# Turning a rounded numerical certificate into a proof: one Mg–Si σ bond and two unpaired electrons of MgSi at 2.80 Å

MgSi, with its nuclei 2.80 Å apart along z. We keep 4 electrons in 4 localized ROHF/cc-pVDZ orbitals of the triplet, and freeze the other 22. Filled in the mean field: 1 = σ(Mg–Si). Half filled: 2 = px(Si), 3 = py(Si). Empty: 4 = σ*(Mg–Si). Only the repulsion integrals that round to at least 20 millihartree in size are kept, and the mean field of the others is included in h.

H = Σ h_pq E_pq + ½ Σ (pq|rs) (E_pq E_rs − δ_qr E_ps), where E_pq = a†_p↑ a_q↑ + a†_p↓ a_q↓. It is defined by these rounded integrals, in units of 10 millihartree, with h_pq = h_qp and (pq|rs) = (qp|rs) = (rs|pq). Any others are zero.
h11 = −99, h22 = −97, h33 = −97, h44 = −90, h14 = 9
(11|11) = 28, (11|22) = 21, (11|33) = 21, (11|44) = 23, (22|22) = 34, (22|33) = 30, (22|44) = 30, (33|33) = 34, (33|44) = 30, (44|44) = 34
(14|14) = 4, (23|23) = 2, (24|24) = 2, (34|34) = 2
(11|14) = 2, (22|14) = −6, (33|14) = −6, (44|14) = −6

Proved bounds are rounded outwards, and the gaps between them come from the printed numbers. Means, estimates and other approximate numbers below are rounded one at a time, so a list of them can miss its exact total in the last digit, and one that shows as zero may just be small.

Let E be the lowest energy of 4 electrons with total spin 1. A numerical solver can find a sum of squares that nearly equals H − L, but its output is inexact, so it proves nothing as it stands. The aim is to repair it while giving up as little of L as possible. We keep very few digits here, so that the cost of each step shows.

## A trial state

H is small enough to diagonalize numerically, so we use the ground state and its energy to choose a short trial state, allowing up to nine configurations and 30 determinants in all. For an upper bound, mix these configurations, where |2↑↑0⟩ means a†_1↑ a†_1↓ a†_2↑ a†_3↑ acting on the vacuum, and so on:
φ1 = |2↑↑0⟩
φ2 = |0↑↑2⟩
The determinant |2↑↑0⟩ has the energy −2·99 − 97 − 97 + 28 + 2·21 + 2·21 + 30 − 2 = −252. By the Slater–Condon rules, the lower triangle of ⟨φi|H + 252|φj⟩ is
φ1: 0
φ2: 4, 56
Take ψ = 50 φ1 − 4 φ2. Then ⟨ψ|H + 252|ψ⟩ = −704 and ⟨ψ|ψ⟩ = 2516, so E ≤ −252 − 704/2516 ≤ −252.27.

## The solver's answer

Let e_pqrs = E_pq E_rs − δ_qr E_ps, n_p = E_pp and T_pq = E_pq + E_qp, with numbers in place of subscripts, as in e1123, let N count the electrons, and let S² be the square of their total spin. P_pp = a_p↓ a_p↑ and P_pq = a_q↓ a_p↑ + a_p↓ a_q↑ remove singlet pairs. R_pq = (√2 a_q↑ a_p↑, a_q↓ a_p↑ + a_q↑ a_p↓, √2 a_q↓ a_p↓) removes a triplet pair. S_pq = ½ a_p† σ a_q, with σ the Pauli matrices, is a spin vector. Products of vectors are summed over their components. We give the solver a small penalty, refined over three runs, that favours using fewer operators. The solver says that H − L ≈ Σ G_XY X†Y + Z, with L = −252.32, where
Z = (N − 4)(−56.1 + 8.6 n1 + 14.6 n2 + 14.6 n3 + 15.6 n4 − 4.4 T14)
vanishes on the states in question. G should be positive semidefinite, which would make the first part a sum of squares. It has these blocks, shown by their lower triangles.

Block 1:
P11: 0
P22: 0.1, 1.3
P33: 0.1, 1.3, 1.3
P44: 0.2, 2, 2, 3.1
P14: 0, 0, 0, 0.1, 0

Block 2:
P24: 2

Block 3:
P34: 2

Block 4:
P11†: 9.4
P22†: −0.1, 0
P33†: −0.1, 0, 0
P44†: 0.8, 0, 0, 0.1
P14†: 3, 0, 0, 0.2, 1

Block 5:
R14†: 2.8

Block 6:
n1: 1.1
E14: 1.4, 8.6
n2: −1.1, −1.5, 1.8
n3: −1.1, −1.5, 0.4, 1.8
E41: 0.1, 0.6, −0.1, −0.1, 0
n4: 1.1, 1.5, −1.1, −1.1, 0.1, 1.1

Block 7:
E23: 1
E32: 0.3, 1

Block 8:
S11: 0.5
S14: −2.7, 15.1
S41: 0.2, −1.2, 0.1
S44: −0.9, 5.1, −0.4, 1.7

## What is wrong with it

First, the identity isn't exact. To find the error ε = H − L − Z − Σ G X†Y, put everything in normal order, using
P_pr†P_qs = e_pqrs + e_psrq, halved for each P with two equal indices
R_pr†R_qs = e_pqrs − e_psrq
E_qp†E_rs = e_pqrs + δ_qr E_ps
S_qp†S_rs = ¾ δ_qr E_ps − ¼ e_pqrs − ½ e_psrq
The adjoints of P and R give the same two-electron terms, along with one-electron terms and constants from their commutators. An operator and its adjoint have the same mean in a real state, so we count them together. For example, here are a few coefficients in H, less those in Z and in each block that has them:
e1114: 4 + 8.8 − 6 − 3 − 3.75 = 0.05
e1144: 23 − 24.2 − 1 − 2.8 − 2.2 + 7.15 = −0.05
e1444: −12 + 8.8 − 0.2 − 0.4 − 3.2 + 7.05 = 0.05
e2222: 17 − 14.6 − 0.65 − 1.8 = −0.05
e4444: 17 − 15.6 − 1.55 − 0.05 − 1.1 + 1.275 = −0.025
Altogether,
ε = −0.38 + 0.15 E11 − 0.35 E14 + 0.1 E22 + 0.1 E33 + 0.1 E44 − 0.025 e1111 + 0.05 e1114 − 0.05 e1144 + 0.1 e1441 + 0.05 e1444 − 0.05 e2222 + 0.1 e2323 − 0.05 e3333 − 0.025 e4444

Second, an optimal G has eigenvalues at zero, and rounding pushes some of them below it. The blocks' lowest eigenvalues, rounded down and checked exactly, are −0.073, 2, 2, −0.05, 2.8, −0.043, 0.7 and −0.025.

## The crudest repair

The mean of each E is at most 2 in size, and that of each e at most 4. Adding up the sizes of the coefficients gives ε ≥ −0.38 − 2·0.8 − 4·0.5 = −3.98. A block whose lowest eigenvalue is −η is at least −η Σ X†X, and each X†X is at most its largest eigenvalue:
block 1: Σ X†X ≤ 1 + 1 + 1 + 1 + 2 = 6
block 4: Σ X†X ≤ 1 + 1 + 1 + 1 + 2 = 6
block 6: Σ X†X ≤ 4 + 2 + 4 + 4 + 2 + 4 = 20
block 8: Σ X†X ≤ 0.75 + 1.5 + 1.5 + 0.75 = 4.5
So E ≥ −252.32 − 3.98 − 6·0.073 − 6·0.05 − 20·0.043 − 4.5·0.025 = −258.0105.

## Using the number of pairs

That allows every term of ε to be as bad as the limits of 2 and 4 permit, all at once, although its mean in ψ is only about 0.07. A better way is to treat ε like a Hamiltonian. For a fixed number of particles it is a constant plus a sum over pairs, with its one-particle part shared among each particle's partners. So it is at least that constant, plus the number of singlet pairs times the lowest singlet eigenvalue of that two-particle matrix, and the same for triplets. Here the electrons form 2 singlet and 4 triplet pairs, and the 4 holes 2 and 4. With the eigenvalues rounded down,
by electrons, ε ≥ −0.38 − 2·0.134 − 4·0.067 = −0.916
by holes, ε ≥ −0.18 − 2·0.2 − 4·0.067 = −0.848

The same method applies to the sum of the terms −η Σ X†X, whose mean in ψ is about −0.50. By electrons, it is at least −0.3 − 2·0.311 − 4·0.006 = −0.946. By holes, it is at least −1.126 − 2·0.165 + 4·0.132 = −0.928. So E ≥ −252.32 − 0.848 − 0.928 = −254.096.

## Letting the pair blocks absorb the errors

An error only matters in the directions where G is nearly zero. Elsewhere G can absorb it for nothing. The blocks of P and R are themselves a two-particle matrix for electrons, and those of their adjoints are one for holes. So add ε, and the terms −η Σ X†X of all the other blocks, to one of these before taking its lowest eigenvalues.
With blocks 1, 2 and 3, by electrons, the sum is at least −0.68 − 2·0.265 + 4·0.01 = −1.17.
With blocks 4 and 5, by holes, the sum is at least −1.306 − 2·0.225 + 4·0.131 = −1.232.
So E ≥ −252.32 − 1.17 = −253.49.
We try the remaining repairs only by electrons.

## Raising only the cheap diagonal entries

Adding η to every diagonal entry of a block costs η times the mean of Σ X†X. It may be cheaper to raise only the entries that its negative directions need, and among those to prefer an X†X with a small mean in ψ.
In block 4 the means are about 0.01, 0.00, 0.00, 0.99 and 0.00. Adding 0.06 for P22†, 0.06 for P33† and 0.15 for P14† makes it positive.
In block 6 the means are about 3.97, 0.01, 1.00, 1.00, 1.99 and 0.03. Adding 0.01 for n1 and 0.06 for E41 makes it positive.
In block 8 the means are about 0.00, 0.01, 1.49 and 0.00. Adding 0.05 for S11, 0.01 for S41 and 0.06 for S44 makes it positive.
With these in place of the terms in η, the sum by electrons is at least −0.8 − 2·0.196 + 4·0.042 = −1.024. So E ≥ −252.32 − 1.024 = −253.344.

## Writing out the squares instead

Another way to make a block positive is to write it as explicit squares. Complete the square on its largest diagonal entry, round the coefficients, and repeat until only rounding errors are left. Squares are positive however they are rounded, and what is left of the block joins ε.
block 4: 9.4|P11† − 0.01 P22† − 0.01 P33† + 0.09 P44† + 0.32 P14†|²
block 6: 8.6|E14 + 0.16 n1 − 0.17 n2 − 0.17 n3 + 0.07 E41 + 0.17 n4|² + 1.55|n2 − 0.56 n1 + 0.1 n3 − 0.55 n4|² + 1.54|n3 − 0.51 n1 − 0.5 n4|²
block 8: 15.1|S14 − 0.18 S11 − 0.08 S41 + 0.34 S44|²
With no terms in η, the sum by electrons is then at least −0.28314 − 2·0.137 − 4·0.08 = −0.87714. So E ≥ −252.32 − 0.87714 = −253.19714.

## What each repair costs

| repair | loss from L, in millihartree |
| --- | --- |
| adding up the sizes | 56.9 |
| counting pairs | 17.8 |
| absorbing the errors | 11.7 |
| raising only the cheap entries | 10.2 |
| writing out the squares | 8.77 |

## Result

So, rounding outwards, −253.20 ≤ E ≤ −252.27 is proved for this Hamiltonian. The window is 0.93 wide (about 9.3 millihartree). Diagonalizing in floating point gives E ≈ −252.30, which isn't part of the proof.

# The same method for 4 electrons in 4 orbitals of MgSi at 3.30 Å

MgSi, with its nuclei 3.30 Å apart along z. We keep 4 electrons in 4 localized ROHF/cc-pVDZ orbitals of the triplet, and freeze the other 22. Filled in the mean field: 1 = s(Mg). Half filled: 2 = px(Si), 3 = py(Si). Empty: 4 = pz(Si). Only the repulsion integrals that round to at least 20 millihartree in size are kept, and the mean field of the others is included in h.

H = Σ h_pq E_pq + ½ Σ (pq|rs) (E_pq E_rs − δ_qr E_ps), where E_pq = a†_p↑ a_q↑ + a†_p↓ a_q↓. It is defined by these rounded integrals, in units of 10 millihartree, with h_pq = h_qp and (pq|rs) = (qp|rs) = (rs|pq). Any others are zero.
h11 = −89, h22 = −91, h33 = −91, h44 = −89, h14 = 7
(11|11) = 28, (11|22) = 17, (11|33) = 17, (11|44) = 19, (22|22) = 35, (22|33) = 31, (22|44) = 32, (33|33) = 35, (33|44) = 32, (44|44) = 36
(14|14) = 3, (23|23) = 2, (24|24) = 2, (34|34) = 2
(11|14) = 3, (22|14) = −5, (33|14) = −5, (44|14) = −5

Let E be the lowest energy of 4 electrons with total spin 1.

## A trial state

H is small enough to diagonalize numerically, so we use the ground state and its energy to choose a short trial state, allowing up to nine configurations and 30 determinants in all. For an upper bound, mix these configurations, where |2↑↑0⟩ means a†_1↑ a†_1↓ a†_2↑ a†_3↑ acting on the vacuum, and so on:
φ1 = |2↑↑0⟩
φ2 = |0↑↑2⟩
The determinant |2↑↑0⟩ has the energy −2·89 − 91 − 91 + 28 + 2·17 + 2·17 + 31 − 2 = −235. By the Slater–Condon rules, the lower triangle of ⟨φi|H + 235|φj⟩ is
φ1: 0
φ2: 3, 64
Take ψ = 20 φ1 − φ2. Then ⟨ψ|H + 235|ψ⟩ = −56 and ⟨ψ|ψ⟩ = 401, so E ≤ −235 − 56/401 ≤ −235.13.

## The solver's answer

The solver says that H − L ≈ Σ G_XY X†Y + Z, with L = −235.17, where
Z = (N − 4)(−45.5 + 1.9 n1 + 15.9 n2 + 15.9 n3 + 15 n4 − 4.8 T14)
vanishes on the states in question. G should be positive semidefinite, which would make the first part a sum of squares. It has these blocks, shown by their lower triangles.

Block 1:
P11: 0
P22: 0.1, 0.8
P33: 0.1, 0.8, 0.8
P44: 0.3, 2, 2, 5.2
P14: 0, 0, 0, 0.1, 0

Block 2:
P24: 2

Block 3:
P34: 2

Block 4:
R14: 0.2

Block 5:
P11†: 23.3
P22†: −0.1, 0
P33†: −0.1, 0, 0
P44†: 1, 0, 0, 0
P14†: 7, 0, 0, 0.3, 2.1

Block 6:
R14†: 4.2

Block 7:
n1: 0.4
E14: 0.3, 7.9
n2: −0.4, −0.2, 1.2
n3: −0.4, −0.2, −0.4, 1.2
E41: 0, 0.4, 0, 0, 0
n4: 0.4, −0.1, −0.4, −0.4, 0, 0.5

Block 8:
E23: 1
E32: 0.6, 1

Block 9:
S11: 0
S14: −0.7, 10.6
S41: 0, −0.6, 0
S44: 0, 0.7, 0, 0

## What is wrong with it

First, the identity isn't exact.
For example, here are a few coefficients in H, less those in Z and in each block that has them:
e1114: 6 + 9.6 − 14 − 0.6 − 1.05 = −0.05
e1144: 19 − 16.9 − 0.2 − 2.1 − 4.2 − 0.8 + 5.3 = 0.1
e1441: 3 + 0.2 − 2.1 + 4.2 − 7.9 + 2.65 = 0.05
e1444: −10 + 9.6 − 0.2 − 0.6 + 0.2 + 1.05 = 0.05
e2244: 32 − 30.9 − 2 + 0.8 = −0.1
Altogether,
ε = 0.47 − 0.2 E11 + 0.25 E14 − 0.15 E44 + 0.05 e1111 − 0.05 e1114 + 0.1 e1144 + 0.05 e1441 + 0.05 e1444 − 0.1 e2244 − 0.1 e3344 − 0.1 e4444

Second, an optimal G has eigenvalues at zero, and rounding pushes some of them below it. The blocks' lowest eigenvalues, rounded down and checked exactly, are −0.041, 2, 2, 0.2, −0.047, 4.2, −0.024, 0.4 and −0.125.

## The crudest repair

Adding up the sizes of the coefficients gives ε ≥ 0.47 − 2·0.6 − 4·0.6 = −3.13. A block whose lowest eigenvalue is −η is at least −η Σ X†X, and each X†X is at most its largest eigenvalue:
block 1: Σ X†X ≤ 1 + 1 + 1 + 1 + 2 = 6
block 5: Σ X†X ≤ 1 + 1 + 1 + 1 + 2 = 6
block 7: Σ X†X ≤ 4 + 2 + 4 + 4 + 2 + 4 = 20
block 9: Σ X†X ≤ 0.75 + 1.5 + 1.5 + 0.75 = 4.5
So E ≥ −235.17 − 3.13 − 6·0.041 − 6·0.047 − 20·0.024 − 4.5·0.125 = −239.8705.

## Using the number of pairs

That allows every term of ε to be as bad as the limits of 2 and 4 permit, all at once, although its mean in ψ is only about 0.17. A better way is to treat ε like a Hamiltonian. Here the electrons form 2 singlet and 4 triplet pairs, and the 4 holes 2 and 4. With the eigenvalues rounded down,
by electrons, ε ≥ 0.47 − 2·0.325 − 4·0.168 = −0.852
by holes, ε ≥ −0.83 + 2·0.036 + 4·0.036 = −0.614

The same method applies to the sum of the terms −η Σ X†X, whose mean in ψ is about −0.47. By electrons, it is at least −0.282 − 2·0.131 − 4·0.04 = −0.704. By holes, it is at least −0.63 − 2·0.075 + 4·0.018 = −0.708. So E ≥ −235.17 − 0.614 − 0.704 = −236.488.

## Letting the pair blocks absorb the errors

The blocks of P and R are themselves a two-particle matrix for electrons, and those of their adjoints are one for holes. So add ε, and the terms −η Σ X†X of all the other blocks, to one of these before taking its lowest eigenvalues.
With blocks 1, 2, 3 and 4, by electrons, the sum is at least 0.188 − 2·0.176 − 4·0.207 = −0.992.
With blocks 5 and 6, by holes, the sum is at least −1.46 + 2·0.055 + 4·0.055 = −1.13.
So E ≥ −235.17 − 0.992 = −236.162.
We try the remaining repairs only by electrons.

## Raising only the cheap diagonal entries

In block 5 the means are about 0.00, 0.00, 0.00, 1.00 and 0.00. Adding 0.05 for P22†, 0.05 for P33†, 0.05 for P44† and 0.07 for P14† makes it positive.
In block 7 the means are about 3.99, 0.00, 1.00, 1.00, 2.00 and 0.01. Adding 0.01 for n1 and 0.04 for E41 makes it positive.
In block 9 the means are about 0.00, 0.00, 1.50 and 0.00. Adding 0.23 for S11, 0.06 for S41 and 0.23 for S44 makes it positive.
With these in place of the terms in η, the sum by electrons is at least 0.18 − 2·0.24 − 4·0.179 = −1.016. So E ≥ −235.17 − 1.016 = −236.186.

## Writing out the squares instead

block 5: 23.3|P11† + 0.04 P44† + 0.3 P14†|²
block 7: 7.9|E14 + 0.04 n1 − 0.03 n2 − 0.03 n3 + 0.05 E41 − 0.01 n4|² + 1.19|n2 − 0.33 n1 − 0.34 n3 + 0.01 E41 − 0.34 n4|² + 1.06|n3 − 0.5 n1 + 0.02 E41 − 0.51 n4|²
block 9: 10.6|S14 − 0.07 S11 − 0.06 S41 + 0.07 S44|²
With no terms in η, the sum by electrons is then at least 0.43872 − 2·0.201 − 4·0.198 = −0.75528. So E ≥ −235.17 − 0.75528 = −235.92528.

## What each repair costs

| repair | loss from L, in millihartree |
| --- | --- |
| adding up the sizes | 47.0 |
| counting pairs | 13.2 |
| absorbing the errors | 9.92 |
| raising only the cheap entries | 10.2 |
| writing out the squares | 7.55 |

## Result

So, rounding outwards, −235.93 ≤ E ≤ −235.13 is proved for this Hamiltonian. The window is 0.80 wide (about 8.0 millihartree). Diagonalizing in floating point gives E ≈ −235.15, which isn't part of the proof.

# The same method for 4 electrons in 4 orbitals of MgSi at 4.65 Å

MgSi, with its nuclei 4.65 Å apart along z. We keep 4 electrons in 4 localized ROHF/cc-pVDZ orbitals of the triplet, and freeze the other 22. Filled in the mean field: 1 = s(Mg). Half filled: 2 = px(Si), 3 = py(Si). Empty: 4 = pz(Si). Only the repulsion integrals that round to at least 20 millihartree in size are kept, and the mean field of the others is included in h.

H = Σ h_pq E_pq + ½ Σ (pq|rs) (E_pq E_rs − δ_qr E_ps), where E_pq = a†_p↑ a_q↑ + a†_p↓ a_q↓. It is defined by these rounded integrals, in units of 10 millihartree, with h_pq = h_qp and (pq|rs) = (qp|rs) = (rs|pq). Any others are zero.
h11 = −76, h22 = −82, h33 = −82, h44 = −83, h14 = 3
(11|11) = 28, (11|22) = 11, (11|33) = 11, (11|44) = 12, (22|22) = 36, (22|33) = 32, (22|44) = 32, (33|33) = 36, (33|44) = 32, (44|44) = 38
(23|23) = 2, (24|24) = 2, (34|34) = 2
(22|14) = −2, (33|14) = −2, (44|14) = −2

Let E be the lowest energy of 4 electrons with total spin 1.

## A trial state

H is small enough to diagonalize numerically, so we use the ground state and its energy to choose a short trial state, allowing up to nine configurations and 30 determinants in all. For an upper bound, mix these configurations, where |2↑↑0⟩ means a†_1↑ a†_1↓ a†_2↑ a†_3↑ acting on the vacuum, and so on:
φ1 = |2↑↑0⟩
φ2 = |↑↑↑↓⟩ − |↓↑↑↑⟩
The determinant |2↑↑0⟩ has the energy −2·76 − 82 − 82 + 28 + 2·11 + 2·11 + 32 − 2 = −214. By the Slater–Condon rules, the lower triangle of ⟨φi|H + 214|φj⟩ is
φ1: 0
φ2: −2, 34
Take ψ = 20 φ1 + φ2. Then ⟨ψ|H + 214|ψ⟩ = −46 and ⟨ψ|ψ⟩ = 402, so E ≤ −214 − 46/402 ≤ −214.11.

## The solver's answer

The solver says that H − L ≈ Σ G_XY X†Y + Z, with L = −214.12, where
Z = (N − 4)(−50.9 + 6.6 n1 + 12.8 n2 + 12.8 n3 + 16.1 n4 − 1.2 T14) − 2(S² − 2)
vanishes on the states in question. G should be positive semidefinite, which would make the first part a sum of squares. It has these blocks, shown by their lower triangles.

Block 1:
P22: 2
P33: 2, 2
P44: 2, 2, 2
P14: −0.1, −0.1, −0.1, 0

Block 2:
P11†: 6.3
P14†: 0.3, 0

Block 3:
n1: 2.7
E14: 0.2, 2.8
n2: −2.7, −0.4, 2.7
n3: −2.7, −0.4, 2.7, 2.7
E41: 0.2, 0, −0.2, −0.2, 0
n4: −1, −0.2, 1.1, 1.1, −0.1, 0.4

Block 4:
S11: 0
S14: −0.6, 19.5
S22: 0, −0.2, 0
S33: 0, −0.2, 0, 0
S44: 0, 0.4, 0, 0, 0

Block 5:
S12: 8
S24: −0.2, 0
S42: 0.4, 0, 0

Block 6:
S13: 8
S34: −0.2, 0
S43: 0.4, 0, 0

## What is wrong with it

First, the identity isn't exact.
For example, here are a few coefficients in H, less those in Z and in each block that has them:
e1114: 2.4 − 0.6 − 0.8 − 0.9 = 0.1
e1144: 12 − 23.7 + 2 + 9.75 = 0.05
e1422: −4 + 2.4 + 1.2 − 0.1 + 0.4 = −0.1
e1433: −4 + 2.4 + 1.2 − 0.1 + 0.4 = −0.1
e1444: −4 + 2.4 + 0.2 + 0.6 + 0.6 = −0.2
Altogether,
ε = 0.22 − 0.2 E11 + 0.1 E14 + 0.1 E22 + 0.1 E33 − 0.125 E44 + 0.05 e1111 + 0.1 e1114 + 0.05 e1144 − 0.1 e1242 − 0.1 e1343 − 0.1 e1422 − 0.1 e1433 + 0.075 e1441 − 0.2 e1444 − 0.1 e2244 − 0.1 e3344

Second, an optimal G has eigenvalues at zero, and rounding pushes some of them below it. The blocks' lowest eigenvalues, rounded down and checked exactly, are −0.005, −0.015, −0.095, −0.031, −0.025 and −0.025.

## The crudest repair

Adding up the sizes of the coefficients gives ε ≥ 0.22 − 2·0.625 − 4·1.075 = −5.33. A block whose lowest eigenvalue is −η is at least −η Σ X†X, and each X†X is at most its largest eigenvalue:
block 1: Σ X†X ≤ 1 + 1 + 1 + 2 = 5
block 2: Σ X†X ≤ 1 + 2 = 3
block 3: Σ X†X ≤ 4 + 2 + 4 + 4 + 2 + 4 = 20
block 4: Σ X†X ≤ 0.75 + 1.5 + 0.75 + 0.75 + 0.75 = 4.5
block 5: Σ X†X ≤ 1.5 + 1.5 + 1.5 = 4.5
block 6: Σ X†X ≤ 1.5 + 1.5 + 1.5 = 4.5
So E ≥ −214.12 − 5.33 − 5·0.005 − 3·0.015 − 20·0.095 − 4.5·0.031 − 4.5·0.025 − 4.5·0.025 = −221.7845.

## Using the number of pairs

That allows every term of ε to be as bad as the limits of 2 and 4 permit, all at once, although its mean in ψ is only about 0.12. A better way is to treat ε like a Hamiltonian. Here the electrons form 2 singlet and 4 triplet pairs, and the 4 holes 2 and 4. With the eigenvalues rounded down,
by electrons, ε ≥ 0.22 − 2·0.198 − 4·0.134 = −0.712
by holes, ε ≥ −0.68 − 2·0.006 + 4·0.052 = −0.484

The same method applies to the sum of the terms −η Σ X†X, whose mean in ψ is about −0.84. By electrons, it is at least −0.045 − 2·0.355 − 4·0.126 = −1.259. By holes, it is at least −1.545 − 2·0.124 + 4·0.125 = −1.293. So E ≥ −214.12 − 0.484 − 1.259 = −215.863.

## Letting the pair blocks absorb the errors

The blocks of P and R are themselves a two-particle matrix for electrons, and those of their adjoints are one for holes. So add ε, and the terms −η Σ X†X of all the other blocks, to one of these before taking its lowest eigenvalues.
With block 1, by electrons, the sum is at least 0.175 − 2·0.441 − 4·0.245 = −1.687.
With block 2, by holes, the sum is at least −2.225 + 2·0.014 + 4·0.179 = −1.481.
So E ≥ −214.12 − 1.481 = −215.601.
We try the remaining repairs only by holes.

## Raising only the cheap diagonal entries

In block 1 the means are about 0.00, 0.00, 0.00 and 0.01. Adding 0.01 for P14 makes it positive.
In block 3 the means are about 3.99, 0.01, 1.00, 1.00, 2.00 and 0.00. Adding 0.04 for n1, 0.02 for E41 and 0.63 for n4 makes it positive.
In block 4 the means are about 0.00, 0.00, 0.75, 0.75 and 0.00. Adding 0.07 for S11, 0.01 for S22, 0.01 for S33 and 0.05 for S44 makes it positive.
In block 5 the means are about 0.00, 0.00 and 0.75. Adding 0.03 for S24 and 0.03 for S42 makes it positive.
In block 6 the means are about 0.00, 0.00 and 0.75. Adding 0.03 for S34 and 0.03 for S43 makes it positive.
With these in place of the terms in η, the sum by holes is at least −3.38 + 2·0.046 + 4·0.046 = −3.104. So E ≥ −214.12 − 3.104 = −217.224.

## Writing out the squares instead

block 1: 2|P22 + P33 + P44 − 0.05 P14|²
block 3: 2.8|E14 + 0.07 n1 − 0.14 n2 − 0.14 n3 − 0.07 n4|² + 2.69|n1 − 0.99 n2 − 0.99 n3 + 0.07 E41 − 0.37 n4|²
block 4: 19.5|S14 − 0.03 S11 − 0.01 S22 − 0.01 S33 + 0.02 S44|²
block 5: 8|S12 − 0.03 S24 + 0.05 S42|²
block 6: 8|S13 − 0.03 S34 + 0.05 S43|²
With no terms in η, the sum by holes is then at least 0.82182 − 2·0.292 − 4·0.17 = −0.44218. So E ≥ −214.12 − 0.44218 = −214.56218.

## What each repair costs

| repair | loss from L, in millihartree |
| --- | --- |
| adding up the sizes | 76.6 |
| counting pairs | 17.4 |
| absorbing the errors | 14.8 |
| raising only the cheap entries | 31.0 |
| writing out the squares | 4.42 |

## Result

So, rounding outwards, −214.57 ≤ E ≤ −214.11 is proved for this Hamiltonian. The window is 0.46 wide (about 4.6 millihartree). Diagonalizing in floating point gives E ≈ −214.12, which isn't part of the proof.